Weighted clusters for the SU(3) Heisenberg model on a four-coordinated tetragonal net, J = (1, 1)

SU(3) spins, each with three colours, sit on an infinite four-coordinated tetragonal net. Its 3D cell has four sites (A1 to A4), and A4(0,1,0) is A4 shifted by (0,1,0) cells. Each cell's eight bonds form two symmetry classes:
class 1, J₁ = 1: A1–A4, A1–A4(0,1,0), A2–A3, A2–A3(−1,0,0) (making chains)
class 2, J₂ = 1: A1–A2, A1–A3(−1,0,−1), A2–A4(0,1,1), A3–A4 (making chains)
H = Σ J Pᵢⱼ counts each bond once. Pᵢⱼ swaps two sites' colours. Bound the ground-state energy per site, e.

Bounds are rounded outwards (lower ones down, upper ones up), and a tiny safety margin can shift even round values. Unless stated otherwise, gaps and percentages come from the printed numbers.

Let p₁, p₂ be the means of ⟨P⟩ over each class. Then e = p₁ + p₂. The contents of Young diagrams with at most three rows show 2p₁ + 2p₂ ≥ −2 on a four-arm star (A1, A2, A4, A4(0,1,0), A3(−1,0,−1)). Multiplying by 0.5 gives e ≥ −1.0000.

Any state bounds e from above. These repeat a unit along the given cell vectors, perhaps with commuting or disjoint gates on top, so that interval arithmetic can evaluate them on the infinite lattice.
optimized unit | repeated by | e ≤
eight unentangled spins | (1,0,0) (0,1,1) (0,1,−1) | 10⁻⁶
one 8-site cluster | (1,0,0) (0,1,1) (0,1,−1) | −0.3952
one 8-site cluster joined by two 3-site and one 2-site gate | (1,0,0) (0,1,1) (0,1,−1) | −0.5016

For Anderson's cluster bound, spread one cell's total couplings, 4 for p₁ and 4 for p₂, over the matching terms in a cluster, to make an operator W. Averaged over its symmetry copies, ⟨W⟩ = 4e in the ground state, so e ≥ λ/4 for its lowest eigenvalue λ. The weights can be tuned, and other terms added with weights that cancel over equivalent places, since neither changes that average. These are five of 38 clusters tried with tuned weights, each the best trade-off of bound and simplicity in its size range, except III, picked as a weaker contrast:
I, a square: A1, A2, A3, A4
II, a class-1 bond with its six neighbours: A1, A4, A2, A3, A2(0,−1,−1), A3(−1,0,−1), A1(0,−1,0), A4(0,1,0)
III, an octagon: A1, A2, A3(−1,0,0), A4(−1,0,0), A2(−1,−1,−1), A1(−1,−1,−1), A4(−1,0,−1), A3(−1,0,−1)
IV, a square with five of its eight neighbours: A1, A2, A3, A4, A1(1,0,1), A2(0,−1,−1), A3(−1,0,−1), A4(0,1,1), A1(0,−1,0)
V, A1 with its four neighbours and six further sites: A1, A2, A3(−1,0,−1), A4, A4(0,1,0), A3, A2(0,0,−1), A3(0,1,0), A2(0,−1,−1), A1(0,1,0), A1(0,−1,0)

The table has certified lower bounds on e, with the number of free weights in brackets. The gap is from a row's best bound to the best trial state's energy, relative to 1.1683, that state's depth below the infinite-temperature energy 2/3.
cluster | sites | bonds by class | equal weights | tuned weights | added pair terms | added three-site terms | gap | seconds
I | 4 | 2+2 | −1.0001 | none free | none free | none free | 43% | <0.1
II | 8 | 4+4 | −1.1533 | −0.9641 (3) | −0.9524 (5) | −0.9421 (10) | 38% | 0.4
III | 8 | 2+6 | −1.5147 | −1.5143 (1) | none free | none free | 87% | 0.2
IV | 9 | 3+6 | −1.1721 | −0.9800 (7) | −0.9492 (22) | −0.9318 (68) | 37% | 2
V | 11 | 6+6 | −1.0810 | −0.9453 (4) | −0.9325 (13) | not run | 37% | 9
On IV, tuned weights close 29% of the gap from −1.1721, added pair terms 4.6% and added three-site terms 2.6%. The 4 sites of I beat the 8 of III by 0.5142.

Number the sites of V from 1 to 11. Each row's terms share its weight evenly.
for | terms | equal weight | mean in a ground state of that W | tuned weight
p₁ | 1–4, 1–5 | 4/3 | 0.032 | 2.3
p₁ | 2–6, 3–7 | 4/3 | −0.825 | 0.8
p₁ | 4–11, 5–10 | 4/3 | −0.890 | 0.9
p₂ | 1–2, 1–3 | 4/3 | −0.618 | 1.8
p₂ | 4–6, 5–7 | 4/3 | −0.052 | 1.2
p₂ | 4–9, 5–8 | 4/3 | −0.890 | 1
Equal weights let p₁ be −0.890 on 4–11 but 0.032 on the equivalent 1–4. Tuning gives these two terms the weights 0.45 and 1.2, and both means become −0.255 in a mixture of the tuned W's lowest states. For the Young diagrams [4,4,3], [5,3,3], [5,4,2], [6,3,2], [5,5,1], W's lowest levels are −3.7818, −3.7750, −3.4794, −3.4349, −3.1885, and no other sector goes below the least of them. With these rounded weights, interval Cholesky factorization proves W ≥ −3.7818, so e ≥ −0.9455. The table's −0.9453 comes from a separate certificate, with the weights tuned to seven decimals.

That optimum still tells apart operators that the lattice makes equivalent. Added terms equalize the sets (a), (b) and (c) in turn, each the best of up to four tried, using four of the nine further free weights.
set | added terms | mean just before its turn | weight
(a) | P on 1–8, 1–9 | 0.349 | 0.31
(a) | P on 2–5, 3–4 | 0.189 | −0.02
(a) | P on 6–11, 7–10 | 0.169 | −0.29
(b) | P on 1–10, 1–11 | 0.342 | 0.08
(b) | P on 4–5 | 0.216 | −0.08
(c) | P on 2–7, 3–6 | 0.279 | 0.09
(c) | P on 2–9, 3–8 | 0.215 | −0.09
The six earlier weights are now 2.46, 1.08, 0.46, 2.37, 1.52, 0.11. With this rounding, W ≥ −3.7316, so e ≥ −0.9329, a gain of 0.0126. With unrounded weights, the three steps bring 81%, 13% and 6% of the gain. The table's −0.9325 comes from a separate certificate, with all 13 free weights tuned to seven decimals.

The best lower bound is the table's entry for IV with added three-site terms, whose certificate isn't printed. So −0.9318 ≤ e ≤ −0.5016, which is 0.5016 to 0.9318 below the unentangled state's 0. Diagonalizing 8 sites with periods (1,1,0) (1,0,1) (0,1,1) gives an uncertified −0.6124.
uncertified mean | optimum of cluster IV | best trial state | difference × coefficient in e
p₁ | −0.6409 | −0.2172 | 0.4237
p₂ | −0.2909 | −0.2845 | 0.0064
The last column adds up to 0.4301, which differs from cluster IV's gap of 0.4302 owing to rounding.

Retuning cluster II, without added terms, at other values of J₂ gives these bounds, beside its uncertified means:
J₂ | e ≥ | p₁ | p₂
0.25 | −0.7572 | −0.76 | 0.02
0.5 | −0.7755 | −0.70 | −0.15
0.75 | −0.8394 | −0.56 | −0.37
1.25 | −1.1455 | −0.14 | −0.81
1.5 | −1.3557 | −0.05 | −0.87
2 | −1.8066 | 0.05 | −0.93
Used as a trial state at another J₂, the original ground state has energy e + (p₂)(J₂ − 1), which can't be below that row's bound. Since e ≤ −0.5016, J₂ = 0.25 gives p₂ ≤ (−0.7572 + 0.5016)/(−0.75) ≤ 0.341.